Four electrons on a ring with a barrier

Four electrons (ħ = m = 1) move in the continuum on a ring of circumference 6, with −3 ≤ x ≤ 3, in the potential v(x) = 2χ[−0.25, 0.25], where χ is 1 on its interval and 0 elsewhere. They have the softened Coulomb repulsion w(r) = 2/√(r² + 1) along the chord r = (6/π)|sin(πΔx/6)|. E is the lowest singlet without flux. What does a flux Φ of half a quantum do?

Bounds, including those on w and one-electron levels, are rounded outwards (lower ones down, upper ones up). Tabulated gaps come from the printed numbers.

The lowest one-electron levels are:
Φ | orbital | free wavenumber | energy to first order in v | certified at least
0 | 1 | 0 | 0 + 0.167 | 0.085
0 | 2, 3 | ±(1/3)π | 0.548 + 0.167 ± 0.159 | 0.555, 0.832
0 | 4, 5 | ±(2/3)π | 2.193 + 0.167 ± 0.138 | 2.219, 2.514
½ | 1, 2 | ±(1/6)π | 0.137 + 0.167 ± 0.165 | 0.138, 0.353
½ | 3, 4 | ±(1/2)π | 1.234 + 0.167 ± 0.150 | 1.249, 1.547
Dropping w gives E ≥ 2 × 0.085 + 2 × 0.555 = 1.280, and w ≥ w(6/π) ≥ 0.927 for each of six pairs raises that to 6.842.

A preliminary trial state gives E ≤ 8.66. Bazley's inequality w ≥ P[P(w + c)⁻¹P]⁻¹P − c holds for any projection P and shift c > 0. If P keeps the orbital products with energy under the cutoff 8.66 + 6c, all others stay at or above 8.66, and a finite matrix gives the bound. Projected singly, the pairs in the orbitals (1,1,2,2), even or odd under exchange, would trade means for harmonic means:
pair | number | ⟨w⟩ | 1/⟨1/(w + 0.15)⟩ − 0.15
(1,1) even | 1 | 1.366 | 1.282
(1,2) odd | 3 | 1.317 − 0.250 ≈ 1.067 | 1.046
(1,2) even | 1 | 1.317 + 0.250 ≈ 1.567 | 1.499
(2,2) even | 1 | 1.348 | 1.247
First order is about 1.280 + 1.366 + 3 × 1.067 + 1.567 + 1.348 ≈ 8.762. The cutoff 9.56 keeps 103 singlets and gives 8.653. The best trial state's main configurations in the first eight orbitals have these uncertified weights.
orbitals | energy | in that matrix's lowest state | in the best trial state
(1,1,2,2) | 2 × 0.085 + 2 × 0.555 = 1.280 | 0.9419 | 0.9414
(1,2,2,3) | 0.085 + 2 × 0.555 + 0.832 = 2.027 | 0.0285 | 0.0285
(1,2,3,4) | 0.085 + 0.555 + 0.832 + 2.219 = 3.691 | 0.0083 | 0.0083
(2,2,3,3) | 2 × 0.555 + 2 × 0.832 = 2.774 | 0.0082 | 0.0082
(1,1,3,3) | 2 × 0.085 + 2 × 0.832 = 1.834 | 0.0059 | 0.0062
(1,1,2,4) | 2 × 0.085 + 0.555 + 2.219 = 2.944 | 0.0039 | 0.0039
(1,1,4,4) | 2 × 0.085 + 2 × 2.219 = 4.608 | 0.0009 | 0.0009
all others | – | 0.0024 | 0.0026

Rayleigh–Ritz gives upper bounds, and gaps are relative to w's effect, 7.38.
c | cutoff | states | lower | upper | gap | time
0.15 | 9.56 | 103 | 8.6538 | 8.6561 | 0.031% | 40 ms
1 | 14.66 | 258 | 8.65524 | 8.65567 | 0.0058% | 80 ms
3 | 26.66 | 925 | 8.655548 | 8.655594 | 0.00062% | 0.43 s
At the fixed cutoff 14.66, c = 0.05 gives 8.65499, c = 0.5 gives 8.65514, c = 1 gives 8.65524 and c = 1.1 gives only the omitted states' 14.66 − 6 × 1.1 = 8.06. Altogether 8.655548 ≤ E ≤ 8.655594. Even without w, the enclosures of the orbital energies would leave a gap of 2.6×10⁻⁵.

The same method encloses the other states.
state | bound without w | main orbitals and weight | lower | upper | minus E
lowest triplet at Φ = 0 | 1.557 | (1,1,2,3), 97% | 8.845114 | 8.845204 | [0.189520, 0.189656]
lowest quintet at Φ = 0 | 3.691 | (1,2,3,4), over 99% | 10.664742 | 10.664820 | [2.009148, 2.009272]
lowest singlet at Φ = ½ | 0.982 | (1,1,2,2), 97% | 8.333921 | 8.333999 | [−0.321673, −0.321549]
lowest triplet at Φ = ½ | 1.878 | (1,1,2,3), 96% | 9.180647 | 9.180708 | [0.525053, 0.525160]
lowest quintet at Φ = ½ | 3.287 | (1,2,3,4), over 99% | 10.268742 | 10.268842 | [1.613148, 1.613294]
The flux lowers the ground state by between 0.321549 and 0.321673. The ground state is a singlet at both fluxes.

Other repulsions give:
w | ground state at Φ = 0 | at Φ = ½ | shift
0.2/√(r² + 1) | singlet [2.02773, 2.02777] | singlet [1.72747, 1.72755] | [−0.30030, −0.30018]
0.5/√(r² + 1) | singlet [3.14295, 3.14299] | singlet [2.83742, 2.83750] | [−0.30557, −0.30545]
1/√(r² + 1) | singlet [4.99066, 4.99072] | singlet [4.67837, 4.67846] | [−0.31235, −0.31220]
3/√(r² + 1) | singlet [12.29070, 12.29079] | singlet [11.96252, 11.96263] | [−0.32827, −0.32807]